Effective mass along ∇y from the ground state's density, in a body-centred orthorhombic lattice with space group I222

In the infinite continuum, H = −∇² + (∇²√ρ)/√ρ has ground state √ρ, where

ρ = 1 − 0.2 C₁ − 0.6 C₂ + 0.6 C₃
C₁ = cos x cos y
C₂ = cos x cos z
C₃ = sin 2x sin y sin z

The coordinates are the phases of the reciprocal basis vectors, in which ∇² = ∂x² + 1.5∂y² + 2∂z². For small k along ∇y the lowest band is φ|k|². Bound φ = m/m*, which is also a mean-field condensate's superfluid fraction at this density.

Bounds are rounded outwards (lower ones down, upper ones up). Percentages come from the printed numbers.

For periodic u, the state √ρ exp(iκ(y + u)) has energy κ²J, where J = ⟨ρ|∇(y + u)|²⟩ is a mean over the cell. The best u is exact to order κ², so φ = min J/1.5. Subdividing the cell proves 0.19 ≤ ρ ≤ 1.81, so φ ≥ 0.19. By Cauchy–Schwarz, any conserved current also gives a lower bound. A uniform one gives φ ≥ 1/⟨1/ρ⟩ ≥ 0.81, and straight streamlines (Leggett) the mean of each line's harmonic mean, φ ≥ 0.93. At fixed y, ρ averages to 1, so no u(y) improves on φ ≤ 1.

Any u has a residual r = ∇·ρ∇(y + u), and correcting it would lower J by exactly ⟨r (−∇·ρ∇)⁻¹ r⟩. Replacing ρ there by its extremes puts the minimum between J − R/0.19 and J − R/1.81, where R = ⟨r (−∇²)⁻¹ r⟩. These 15 waves are needed, with −∇²f = tf:

wave | t | mean square
f₁ = cos x sin y | 2.5 | 1/4
f₂ = sin 2x cos y sin z | 7.5 | 1/8
f₃ = sin x sin z | 3 | 1/4
f₄ = sin y cos z | 3.5 | 1/4
f₅ = sin 2y | 6 | 1/2
f₆ = cos 2x sin y cos z | 7.5 | 1/8
f₇ = sin x cos 2y sin z | 9 | 1/8
f₈ = cos 2x sin 2y | 10 | 1/4
f₉ = sin x cos y sin 2z | 10.5 | 1/8
f₁₀ = sin 3x sin z | 11 | 1/4
f₁₁ = sin 2y cos 2z | 14 | 1/4
f₁₂ = sin 3x cos 2y sin z | 17 | 1/8
f₁₃ = sin 3x cos y sin 2z | 18.5 | 1/8
f₁₄ = cos 4x sin 2y | 22 | 1/4
f₁₅ = cos 4x sin 2y cos 2z | 30 | 1/8

∇y·∇C₁ = −1.5 f₁, ∇y·∇C₂ = 0 and ∇y·∇C₃ = 1.5 f₂. So u = 0 has r = 0.3 f₁ + 0.9 f₂ and R = 0.3²×(1/4)/2.5 + 0.9²×(1/8)/7.5 ≈ 0.02250, giving 0.921 ≤ φ ≤ 0.992, which gains nothing from below. Next vary u in f₁ and f₂.

−∇·(C₁∇f₁) = (3/4) f₅ + (5/4) f₈
−∇·(C₂∇f₁) = (3/4) f₄ + (7/4) f₆
−∇·(C₃∇f₁) = −(1/4) f₃ − (1/2) f₇ + (3/4) f₁₀ − (3/2) f₁₂
−∇·(C₁∇f₂) = f₃ + (7/4) f₇ + 2 f₁₀ + (11/4) f₁₂
−∇·(C₂∇f₂) = (15/8) f₉ + (23/8) f₁₃
−∇·(C₃∇f₂) = (3/8) f₅ − (7/8) f₁₁ − (11/8) f₁₄ + (15/8) f₁₅

With coefficients c₁ and c₂, J = 1.5 − 0.15 c₁ − 0.225 c₂ + 0.625 c₁² + 0.9375 c₂². Near its minimum, u = 0.12 f₁ + 0.12 f₂ has J ≈ 1.47750 and
r = 0.042 f₃ + 0.054 f₄ − 0.009 f₅ + 0.126 f₆ + 0.078 f₇ + 0.03 f₈ + 0.135 f₉ − 0.006 f₁₀ + 0.063 f₁₁ + 0.174 f₁₂ + 0.207 f₁₃ + 0.099 f₁₄ − 0.135 f₁₅.
Then R ≈ 0.00172 (its largest parts being 17% from f₁₃, 15% from f₆ and 13% from f₁₂), so 0.9789 ≤ φ ≤ 0.9844. The best u has the symmetry of ∇y·∇ρ, and all such waves up to a cutoff give:

symmetrized waves in u | J/1.5 ≤ | φ ≥ | φ ≤ | width/(1 − φ) | time
6 with t ≤ 7.5 | 0.9846 | 0.9803 | 0.9842 | 24% | 10 ms
14 with t ≤ 12 | 0.9843 | 0.9812 | 0.9840 | 17% | 1 ms
33 with t ≤ 22.5 | 0.98370 | 0.98303 | 0.98363 | 3.6% | 4 ms
73 with t ≤ 38.5 | 0.983567 | 0.983455 | 0.983555 | 0.61% | 11 ms
167 with t ≤ 67.5 | 0.983541 | 0.983526 | 0.983540 | 0.085% | 19 ms
369 with t ≤ 114.5 | 0.98353689 | 0.98353590 | 0.98353679 | 0.0054% | 18 ms

So 1.01673878 ≤ m*/m ≤ 1.01673971. Second order in ρ − 1 gives 1 − 0.02250/1.5, which is provably too high, by about 8.9% of 1 − φ. Along ∇x, φ lies in [0.9361, 0.9362], so that direction is heavier. Along ∇z, φ lies in [0.9192, 0.9193], so that direction is heavier.

Changing the modulation gives:

ρ | second order | certified φ
1 − 0.1 C₁ − 0.3 C₂ + 0.3 C₃ | 0.9963 | [0.9961, 0.9962]
1 − 0.6 C₂ + 0.6 C₃ | 0.9910 | [0.9903, 0.9904]
1 − 0.2 C₁ + 0.6 C₃ | 0.9850 | [0.9844, 0.9845]
1 − 0.2 C₁ − 0.6 C₂ | 0.9940 | [0.9935, 0.9936]